The order of 4 forms of AsHO, by two-sided energy bounds

A. HAsO lies in the yz plane, with z pointing from As to O and H on the +y side. It has As–H = 1.58 Å, As–O = 1.64 Å and ∠HAsO = 103°. Its state is the lowest ¹A′ in Cs, from 12a′² 13a′² 14a′² 15a′² 5a″² 16a′².
B. HAsO lies in the yz plane, with z pointing from As to O and H on the +y side. It has As–H = 1.55 Å, As–O = 1.75 Å and ∠HAsO = 93°. Its state is the lowest ³A″ in Cs, from 12a′² 13a′² 14a′² 5a″² 15a′² 16a′¹ 6a″¹.
C. HOAs lies in the yz plane, with z pointing from O to As and H on the +y side. It has O–H = 0.97 Å, O–As = 1.78 Å and ∠HOAs = 110°. Its state is the lowest ¹A′ in Cs, from 12a′² 13a′² 14a′² 5a″² 15a′² 16a′².
D. HOAs lies in the yz plane, with z pointing from O to As and H on the +y side. It has O–H = 0.97 Å, O–As = 1.80 Å and ∠HOAs = 112°. Its state is the lowest ³A″ in Cs, from 12a′² 13a′² 14a′² 5a″² 15a′² 16a′¹ 6a″¹.

At each geometry Ĥ is the Coulomb Hamiltonian of 12 electrons (30 more are frozen) in 9 orbitals: the highest occupied orbitals of restricted Hartree–Fock in cc-pVTZ, and the virtual combinations that complete the STO-3G space by largest overlap. Its rounded integrals define a finite-basis problem, not the continuum one. Bound the energy differences, in mEh, from k Lanczos steps on each Hartree–Fock (HF) determinant. Bounds are rounded outwards. Widths are taken from the printed bounds; other table entries, intermediate steps and diagnostics use unrounded values.

As exceptions, Ritz differences, bounds on differences and percentages based on them come from bounds that are already rounded. The percentage after “at least” is rounded down.

Count each spectrum from its own HF energy (−2309.657 Eh for A), so that the first Lanczos element is a₁ = 0. Later diagonal elements are a_k, and off-diagonal ones b_k. β is the second level rounded down, proved by an untimed Cholesky factorization of the whole matrix with its lowest state lifted. Percentages are the largest uncertified weights of excitations.
form | HF energy | states | second level | β | largest part of b₁² | b₁ | a₂ | b₂
A | 0 | 1316 | 72% 5a″ → 6a″ | 189 | 16% 15a′ 5a″ → 6a″ 18a′ | 348.25 | 1549.73 | 837.22
B | 9.72996 | 1722 | 41% 14a′ → 16a′ | 43 | 9.0% 14a′² → 17a′² | 236.31 | 1426.99 | 642.43
C | 1.70542 | 1316 | 94% 16a′² → 6a″² | 48 | 8.3% 5a″ 15a′ → 6a″ 17a′ | 329.10 | 1900.15 | 853.19
D | −47.8793 | 1722 | 91% 15a′ → 16a′ | 160 | 9.9% 13a′ 14a′ → 18a′² | 293.55 | 1963.99 | 727.64

The lowest Ritz value U is an upper bound, and Temple's U − σ²/(β − U) a lower one. Lehmann's, the best from the same moments, is the lowest level after adding the diagonal element that makes β an eigenvalue. Take k = 2. For D, U = 1963.99/2 − √(1963.99²/4 + 293.55²) ≈ −42.94, with the residual σ = 727.64×42.94/√(293.55² + 42.94²) = 105.32, so Temple gives −42.94 − 105.32²/202.94 ≈ −97.6. Lehmann's extra element is 160 + 727.64²/(1963.99 − 160 + 293.55²/160) = 386.0, which gives −91.2. For A, U = 1549.73/2 − √(1549.73²/4 + 348.25²) ≈ −74.66, with the residual σ = 837.22×74.66/√(348.25² + 74.66²) = 175.50, so Temple gives −74.66 − 175.50²/263.66 ≈ −191.5. Lehmann's extra element is 189 + 837.22²/(1549.73 − 189 + 348.25²/189) = 539.0, which gives −167.4.

To enclose the difference between A and D (uncertified, 3.374), start from that of the HF energies, add a bound on the first one's correlation energy, and subtract the opposite bound on the second's. The correlation energies shown use Lehmann's bound:
k | ms | correlation, D | correlation, A | Ritz difference (no bound) | Temple | Lehmann | width/difference
1 | 6 | [−538.6, 0] | [−641.7, 0] | 47.9 | [−593.9, 586.5] | [−593.9, 586.5] | 350
2 | 16 | [−91.2, −42.9] | [−167.4, −74.6] | 16.2 | [−100.8, 70.9] | [−76.7, 64.5] | 42
3 | 22 | [−59.2, −47.4] | [−113.5, −87.3] | 7.98 | [−31.6, 24.1] | [−18.3, 19.8] | 11
4 | 29 | [−52.8, −48.8] | [−100.8, −90.9] | 5.78 | [−11.7, 12.4] | [−4.2, 9.8] | 4.1
6 | 42 | [−50.36, −49.56] | [−95.5, −93.3] | 4.14 | [−1.07, 5.85] | [1.93, 4.94] | 0.89
8 | 70 | [−50.02, −49.81] | [−94.60, −94.11] | 3.58 | [2.04, 4.25] | [3.08, 3.79] | 0.21
10 | 94 | [−49.951, −49.898] | [−94.46, −94.34] | 3.44 | [2.987, 3.592] | [3.317, 3.491] | 0.052
12 | 110 | [−49.931, −49.918] | [−94.434, −94.410] | 3.39 | [3.280, 3.424] | [3.363, 3.401] | 0.011
16 | 140 | [−49.925, −49.923] | [−94.430, −94.429] | 3.37 | [3.370, 3.377] | [3.372, 3.376] | 0.0012

Against the uncertified −49.92 and −94.43, the printed upper bounds at k = 4 are off by 1.12 and 3.53, which cancel to 2.41 in their difference. In the enclosure they add, along with Lehmann's 2.88 and 6.37, to 13.9 before its own rounding. The first row to prove that A lies above D is k = 6. Correlation within this space lowers the difference by at least 92%.

form | largest weights (uncertified) | correlation, k = 16 | above D | kJ/mol | CCSD(T), kJ/mol
A | 91% RHF and 2.9% 5a″² → 6a″² | [−94.430, −94.429] | [3.372, 3.376] | [8.85, 8.87] | 22.8
B | 91% ROHF and 1.7% 15a′ → 16a′ | [−49.652, −49.608] | [57.880, 57.927] | [151.96, 152.09] | 174.3
C | 94% RHF and 1.0% 16a′² → 6a″² | [−69.280, −69.259] | [30.227, 30.251] | [79.36, 79.43] | 73.6
D | 96% ROHF | [−49.925, −49.923] | 0 | 0 | 0

No other symmetry of the same spin in this space falls below these bounds. The last column, uncertified, correlates the valence electrons in all of cc-pVTZ. It puts A 157% above the middle of its interval, an effect of the small space that the bounds do not cover.